Casimir inequalities for a spin-(3/2, ½, ½) Heisenberg strip with three sites and one square per cell

Each cell n ∈ ℤ has spins aₙ, bₙ and cₙ of lengths 3/2, ½ and ½ (ħ = 1), and

H = Σₙ [2 (aₙ·bₙ + cₙ·aₙ₊₁ + aₙ·aₙ₊₁) − bₙ·cₙ].

Bound the ground-state energy per cell, e, in exact rationals by adding angular momenta.

Bounds and percentage ranges are rounded outwards (lower ends down, upper ends up). The gap and percentages come from the printed bounds.

Averaged over n, let x = ⟨aₙ·bₙ + cₙ·aₙ₊₁⟩/2, y = ⟨aₙ·aₙ₊₁⟩ and z = ⟨bₙ·cₙ⟩, so that e = 4x + 2y − z. A block here is two groups of spins, with one coupling inside each and one between them. The pairs in a group of total length A add up to [A(A + 1) − Σs(s + 1)]/2, and groups of lengths A ≥ B have a scalar product in [−B(A + 1), AB]. A block's lowest level, averaged over its images under the lattice's symmetries, is a linear inequality on the means, and a linear program combines these.

Single bonds give x ≥ −5/4, y ≥ −15/4 and z ≤ 1/4, so e ≥ −5 − 15/2 − 1/4 = −51/4 = −12.75.

Blocks of three spins:
- a₂·(a₁ + a₃) ≥ −3/2×(3 + 1), so y ≥ −3 (the last optimum had −15/4).
Then e = 4x + 2y − z ≥ −5 − 6 − 1/4 = −45/4 = −11.25. An optimal point is x = −5/4, y = −3, z = 1/4.

Blocks of four spins:
- a₂·(a₁ + c₁ + a₃) ≥ −3/2×(7/2 + 1), so x + 2y ≥ −27/4 (was −29/4).
Then e = 3x + (x + 2y) − z ≥ −15/4 − 27/4 − 1/4 = −43/4 = −10.75. An optimal point is x = −5/4, y = −11/4, z = 1/4.

Blocks of five spins:
- a₂·(a₁ + c₁ + b₂ + a₃) ≥ −3/2×(4 + 1), so x + y ≥ −15/4 (was −4).
Then e = 2x + 2(x + y) − z ≥ −5/2 − 15/2 − 1/4 = −41/4 = −10.25. An optimal point is x = −5/4, y = −5/2, z = 1/4. Such blocks of six gain nothing in x, y and z alone.

Bring in the uncoupled p = ⟨aₙ·cₙ + bₙ·aₙ₊₁⟩/2, q = ⟨cₙ·bₙ₊₁⟩ and r = ⟨aₙ·bₙ₊₁ + cₙ·aₙ₊₂⟩/2, which must cancel in the end:
- With c₁ + a₂ + b₂ of length ½, 3/2 or 5/2, 3 (a₁ + a₃)·(c₁ + a₂ + b₂) + 8 (c₁·a₂ + c₁·b₂ + a₂·b₂) is at least −6 − 18 = −24, −18 − 6 = −24 or −30 + 14 = −16, so 8x + 3y + 3p + 4q + 3r ≥ −12.
- With a₁ + b₁ of length 1 or 2, −4 c₁·(a₁ + b₁) + a₁·b₁ is at least −2 − 5/4 = −13/4 or −4 + 3/4 = −13/4, so x − 4z − 4p ≥ −13/4.
- With a₁ + c₁ of length 1 or 2, −4 b₂·(a₁ + c₁) + a₁·c₁ is at least −2 − 5/4 = −13/4 or −4 + 3/4 = −13/4, so p − 4q − 4r ≥ −13/4.
- c₁·b₂ ≤ ½×½, so q ≤ 1/4.
Then e = (5/12)x + (6/5)(x + y) + (4/15)(8x + 3y + 3p + 4q + 3r) + (1/4)(x − 4z − 4p) + (1/5)(p − 4q − 4r) − (4/15)q ≥ −25/48 − 9/2 − 16/5 − 13/16 − 13/20 − 1/15 = −39/4 = −9.75. An optimal point is x = −5/4, y = −5/2, z = −1/4, p = 3/4, q = 1/4, r = 3/4.

All two-group blocks of up to six among seven consecutive spins (ordered a₁, b₁, c₁, a₂, …), with 12 unknowns, stay at −39/4. The uncoupled p, q and r were picked with hindsight, by trying subsets of the means in this program's certificate.

From above, take products of blocks in which two groups at full length are coupled to their least total spin. The projection theorem gives the moments, and a bond between blocks has their product. Periods of 1, 2 and 3 cells were searched.
- Single spins, repeated every two cells: point a₁, c₁, b₂ up and b₁, a₂, c₂ down. Then x = −3/4, y = −9/4 and z = −1/4, so e ≤ −29/4 = −7.25.
- Pairs: nothing lower was found.
- Up to five spins: nothing lower was found.

Numerically, locally translation-invariant density matrices on 9 spins certify e ≥ −9.191 (2 s for the best cluster tried), and a matrix-product state of bond dimension 32 certifies e ≤ −8.899 (2 s). The gap between the rational bounds −39/4 and −29/4 is 2.50, about 28% of |e| ≈ 8.899. By the numerical bounds, the rational lower bound's own error is 22 to 35% of that gap.

The matrix-product state has x = −1.0429, y = −2.4508, z = −0.1735, p = 0.6455, q = 0.2438 and r = 0.6834 (uncertified). Its excess over −39/4, which includes its own error, is the sum of each inequality's slack times its multiplier:

inequality | slack | multiplier | product
x ≥ −5/4 | 0.2071 | 5/12 | 0.0863
x + y ≥ −15/4 | 0.2563 | 6/5 | 0.3076
8x + 3y + 3p + 4q + 3r ≥ −12 | 1.2663 | 4/15 | 0.3377
x − 4z − 4p ≥ −13/4 | 0.3191 | 1/4 | 0.0798
p − 4q − 4r ≥ −13/4 | 0.1867 | 1/5 | 0.0373
q ≤ 1/4 | 0.0062 | 4/15 | 0.0017

These products, from the rounded means, add up to 0.8504.